An off-centre donor in a parabolic well and a parallel magnetic field

The confinement has ω_x = 0.5, and B = 1 lies along z. In effective atomic units and without spin, H = ½(p + A)² + 0.125(x − 2)² − 1/r, with A = (0, x, 0). Enclose E, the lowest level with even parity under z → −z, in the 3D continuum.

Bounds, including intermediate ones, are rounded outwards (lower ones down, upper ones up), and each ε up to which W ≥ 0 is proved is rounded down. Gaps and percentages come from the printed numbers.

Expanded, H = H₀ − 1/r with H₀ = ½p² + 0.625x² − ½x + x p_y + 0.5. Its normal modes have Ω⁴ − 1.25Ω² = 0, or Ω = 0 and 1.118, and motion along z is free. So its spectrum in the sector starts at E₀ ≈ 0.5590.

By the diamagnetic inequality, 0.45(p + A)² − 1/r ≥ −0.5/0.9. The rest of H is at least 0.0935, so E ≥ −0.4621. Giving 0.07p² to the attraction puts its level n = 1 at −0.5/0.14. Then H₀ − 0.07p² has Ω⁴ − 1.075Ω² = 0, or Ω = 0 and 1.0368; and a classical minimum of −14/15, so it's at least −0.4150. Together, E ≥ −3.9865. From above, the trial function e^(−λr) with nℓ, m = 1s, 0 has ⟨H⟩ = 0.5λ² − λ + 0.5 + 0.625/λ², and λ = 1.4 gives E ≤ 0.3989.

To prove E ≥ ε, show that H − ε has no negative eigenvalue. For a share t of the kinetic energy, write H − ε = [t(p² + λ²)/2 − 1/r] + W. The bracket is diagonal in the Sturmians, which are Coulomb functions with the common exponent λ and ⟨1/r⟩ = 1. Its entries are tλn − 1, with n = radial nodes + ℓ + 1, so only the first few are negative. If W ≥ 0, then W ≥ WP(PWP)⁻¹PW for any projector P (Aronszajn), and with P on a few Sturmians that leaves a finite matrix. For one function φ, with w = ⟨s, Wφ⟩ on each Sturmian s, the determinant changes sign, so that one negative eigenvalue is lifted, if ⟨φ, Wφ⟩ + Σw²/(tλn − 1) < 0. Sturmians left out of a table have w = 0.

Take t = 0.13, λ = 4.5 and ε = −1.7. Then H₀ − 0.065p² has Ω⁴ − 1.0875Ω² = 0, or Ω = 0 and 1.04283; and a classical minimum of −26/35, so it's at least −0.22145. That is at least ε + tλ²/2 = −0.38375, so W ≥ 0. For the single Sturmian φ with nℓ, m = 1s, 0,
  Wφ = [3.915/r − 7.925 + 0.625x² − ½x + x p_y]φ.
The table has each operator's element between s and φ at λ = 1. By scaling, w is their sum with the weights −7.925/4.5 ≈ −1.7611, 0.625/4.5³ ≈ 0.0068587, −0.5/4.5² ≈ −0.024691 and 1/4.5 ≈ 0.22222, plus 3.915 for s = φ.
s (nℓ, m) | overlap | x² | x | x p_y | w | tλn − 1 | w²/(tλn − 1)
1s, 0 | 1 | 1 | 0 | 0 | 2.161 | −0.415 | −11.25
2s, 0 | −√2/2 | −3√2/2 | 0 | 0 | 1.231 | 0.17 | 8.914
2p, 1 | 0 | 0 | −1 | 0 | 0.02469 | 0.17 | 0.0036
2p, −1 | 0 | 0 | 1 | 0 | −0.02469 | 0.17 | 0.0036
3s, 0 | 0 | √3 | 0 | 0 | 0.01188 | 0.755 | 1.9e-4
3p, 1 | 0 | 0 | 1/2 | 0 | −0.01235 | 0.755 | 2.0e-4
3p, −1 | 0 | 0 | −1/2 | 0 | 0.01235 | 0.755 | 2.0e-4
3d, 2 | 0 | 3/2 | 0 | 1/2 | 0.1214 | 0.755 | 0.020
3d, 0 | 0 | −√6/2 | 0 | 0 | −0.008400 | 0.755 | 9.3e-5
3d, −2 | 0 | 3/2 | 0 | −1/2 | −0.1008 | 0.755 | 0.013
4s, 0 | 0 | −1/2 | 0 | 0 | −0.003429 | 1.34 | 8.8e-6
4d, 2 | 0 | −√6/4 | 0 | 0 | −0.004200 | 1.34 | 1.3e-5
4d, 0 | 0 | 1/2 | 0 | 0 | 0.003429 | 1.34 | 8.8e-6
4d, −2 | 0 | −√6/4 | 0 | 0 | −0.004200 | 1.34 | 1.3e-5
The last column and ⟨φ, Wφ⟩ = 2.161 add up to −0.13 < 0. That lifts the bracket's only negative entry, so E ≥ −1.7.

Now P takes all Sturmians with n ≤ N. The upper bound is Rayleigh–Ritz's in the same shells, with its own λ, and both are checked in interval arithmetic.
N | functions | λ | t | lower | upper | gap/binding | seconds, given λ
1 | 1 | 5 | 0.12 | −1.6 | 0.40 | 4.1 | 0.01
2 | 4 | 3.5 | 0.12 | −0.82 | 0.30 | 2.3 | 0.01
3 | 10 | 3 | 0.103 | −0.38 | 0.18 | 1.2 | 0.02
5 | 35 | 3 | 0.079 | −0.10 | 0.109 | 0.43 | 0.02
7 | 84 | 3 | 0.069 | 0.005 | 0.088 | 0.17 | 0.04
10 | 220 | 3 | 0.064 | 0.059 | 0.0776 | 0.038 | 0.2
14 | 560 | 3 | 0.063 | 0.0734 | 0.0754 | 0.0041 | 1
With E₀ ≈ 0.55902, the binding energy obeys 0.4836 ≤ E₀ − E ≤ 0.4857, and relative gaps use its lower end. The earlier lower bounds fall short of the best upper one by 111% (diamagnetic inequality), 840% (shared kinetic energy) and 367% (one-function projection).

Perturbation theory from −1/2 adds 1.125 at first order, and −1075/768 (ℓ = 0), −0.5625 (ℓ = 1) and −149/96 (ℓ = 2) at second order. Its total, −2.89, is below the best lower bound by 613% of the binding energy.

Keeping only the lowest angular momenta, at N = 10 and the same λ, with t searched afresh:
max ℓ | its weight in ψ at N = 14 (uncertified) | lower | upper
0 | 0.5859 | −2.6 | 0.36
1 | 0.1683 | −0.71 | 0.28
2 | 0.1345 | −0.24 | 0.143
3 | 0.0564 | −0.13 | 0.116
4 | 0.0307 | −0.013 | 0.093

At N = 10 and λ = 3, a small t leaves more Sturmians with tλn < 1, and a large t makes W ≥ 0 fail sooner:
t | 1/(tλ) | W ≥ 0 is proved up to ε = | lower
0.006 | 55.6 | 0.5179 | none found
0.02 | 16.7 | 0.4189 | none found
0.04 | 8.33 | 0.2677 | −0.022
0.064 | 5.21 | 0.0645 | 0.059
0.12 | 2.78 | −0.6156 | −0.616

The best Ritz function's moments (uncertified), with the first trial's in brackets, are ⟨1/r⟩ ≈ 0.956 (1.40), ⟨x²⟩ ≈ 1.23 (0.510), ⟨y²⟩ ≈ 0.668 (0.510), ⟨z²⟩ ≈ 1.07 (0.510), ⟨x⟩ ≈ 0.762 (0) and ⟨L_z⟩ ≈ −0.590 (0).

Varying B:
B | E₀ | binding at least | at most
0.35 | 0.3052 | 0.40266 | 0.40286
0.7 | 0.4301 | 0.4448 | 0.4468
1 | 0.5590 | 0.4836 | 0.4857
1.4 | 0.7433 | 0.533 | 0.551